An electron in a layer with image forces and an electric field: Temple and Lehmann bounds

In effective atomic units, H = −½ d²/dz² − 0.25/z + 0.02z acts in the 1D continuum region 0 < z < 10, with ψ = 0 on both walls. The 1/z term is the attraction to an image charge. The electric force is 0.02, towards the left wall. Enclose E, the second level.

Bounds, including intermediate ones, are rounded outwards (lower ones down, upper ones up). Gaps and percentages come from the printed numbers.

If E < ρ ≤ E₃, the third level, then (H − E)(H − ρ) ≥ 0. That gives Temple's E ≥ ⟨H⟩ − variance/(ρ − ⟨H⟩) whenever ⟨H⟩ < ρ. The term 0.02z is at least 0. Removing the wall at z = 10 lowers every level, to the Coulomb level n = 3, so E₃ ≥ −0.25²/(2·3²) ≥ −0.003473. A share 0.27 of the kinetic energy holds −0.25/z above its level n = 1, −0.03125/0.27. The other 0.73 sees the empty cavity, whose third level exceeds 0.4441, so E₃ ≥ 0.73·0.4441 − 0.03125/0.27 ≥ 0.2084. The tangent 0.25/z ≤ (1/8)/z² + 1/8 turns the empty cavity's Bessel order 1/2 into 0. That function's third positive zero exceeds 8.653, so E₃ ≥ 8.653²/200 − 1/8 ≥ 0.2493. For a higher floor, a polynomial with two nodes whose local energy Hψ/ψ is proved to exceed 0.458 shows that E₃ does too. Rounding down, take ρ = 0.45.

Put z = 10x and write ψ = f(x). On 0 < x < 1,
  Hf = [−x f″ − (5 − 40x²)f]/(200x).
The measure is dx, and f needs f(0) = 0 and f(1) = 0. The first four basis functions are
  f₁ = x − x²,  Hf₁ = −3/200 + (1/40)x + (1/5)x² − (1/5)x³
  f₂ = x² − x³,  Hf₂ = −1/100 + (1/200)x + (1/40)x² + (1/5)x³ − (1/5)x⁴
  f₃ = x³ − x⁴,  Hf₃ = −(3/100)x + (7/200)x² + (1/40)x³ + (1/5)x⁴ − (1/5)x⁵
  f₄ = x⁴ − x⁵,  Hf₄ = −(3/50)x² + (3/40)x³ + (1/40)x⁴ + (1/5)x⁵ − (1/5)x⁶
i, j | ⟨fᵢ, fⱼ⟩ | ⟨fᵢ, Hfⱼ⟩ | ⟨Hfᵢ, Hfⱼ⟩
1, 1 | 1/30 | 7/2400 | 123/280000
1, 2 | 1/60 | 1/525 | 409/1120000
2, 2 | 1/105 | 121/84000 | 1727/5040000
1, 3 | 1/105 | 107/84000 | 353/1260000
2, 3 | 1/168 | 19/18000 | 2971/10080000
3, 3 | 1/252 | 421/504000 | 1097/3850000
1, 4 | 1/168 | 1/1125 | 2251/10080000
2, 4 | 1/252 | 397/504000 | 679/2640000
3, 4 | 1/360 | 367/554400 | 33181/123200000
4, 4 | 1/495 | 611/1108800 | 278737/1029600000

The 2×2 secular equation 56000ε² − 17360ε + 809 = 0 has roots 0.057130 and 0.25288 (rounded up), so E ≤ 0.25288. Lehmann's vector, which maximizes the Temple bound, is near
  f = 2f₁ − 5f₂ = 2x − 7x² + 5x³,
  Hf = 1/50 + (1/40)x + (11/40)x² − (7/5)x³ + x⁴,
with ⟨H⟩ = 161/640 ≈ 0.25156 and variance 0.01599. Subtracting 0.01599/0.1984 ≈ 0.08059 gives E ≥ 0.1709.
The 3×3 secular equation ε³ − 0.807500ε² + 0.158467ε − 0.00622971 ≈ 0 has roots 0.052393, 0.22380 and 0.53132 (rounded up), so E ≤ 0.22380. Lehmann's vector is near
  f = 2f₁ − 7f₂ + 4f₃ = 2x − 9x² + 11x³ − 4x⁴,
  Hf = 1/25 − (21/200)x + (73/200)x² − (17/10)x³ + (11/5)x⁴ − (4/5)x⁵,
with ⟨H⟩ = 179/800 ≈ 0.22375 and variance 0.004013. Subtracting 0.004013/0.2263 ≈ 0.01773 gives E ≥ 0.2060.
The 4×4 secular equation ε⁴ − 1.760000ε³ + 0.9077455ε² − 0.1515891ε + 0.005695496 ≈ 0 has roots 0.052386, 0.22335, 0.48920 and 0.99508 (rounded up), so E ≤ 0.22335. Lehmann's vector is near
  f = 5f₁ − 8f₂ − 18f₃ + 17f₄ = 5x − 13x² − 10x³ + 35x⁴ − 17x⁵,
  Hf = 1/200 + (5/8)x − (17/20)x² − (71/40)x³ − (63/40)x⁴ + 7x⁵ − (17/5)x⁶,
with ⟨H⟩ = 54401/234640 ≈ 0.2318 and variance 0.002439. Subtracting 0.002439/0.2182 ≈ 0.0112 gives E ≥ 0.2206.

More polynomials close the gap, which is given relative to Δ = E₃ − E ≈ 0.236:
functions | Ritz upper | Temple with Ritz's vector | Lehmann lower | gap/Δ | seconds
2 | 0.253 | 0.167 | 0.171 | 0.35 | 0.002
3 | 0.224 | 0.202 | 0.208 | 0.068 | 0.003
4 | 0.2234 | 0.2061 | 0.2207 | 0.011 | 0.004
5 | 0.22189 | 0.22093 | 0.22176 | 5.5e-4 | 0.006
7 | 0.221837 | 0.221801 | 0.221825 | 5.1e-5 | 0.01
9 | 0.221835547 | 0.221835449 | 0.221835516 | 1.3e-7 | 0.01
12 | 0.2218355458497 | 0.2218355458399 | 0.2218355458470 | 1.1e-11 | 0.02

The lower bound that each floor gives, with four functions:
floor | ρ | Lehmann
free atom | −0.003473 | no bound
shared kinetic energy | 0.2084 | no bound
inverse-square tangent | 0.2493 | 0.14609
local energy | 0.458 | 0.22114
At ρ = 0.45, raising the lower bound from 0.2207 to 0.2218355458470 closes 42% of the 4-function gap.

Local-energy bounds on the same level as the outer wall moves:
outer wall's z | lower | upper
7 | 0.36034 | 0.36035
9 | 0.24821 | 0.24822
10 | 0.22183 | 0.22184
13 | 0.19083 | 0.19084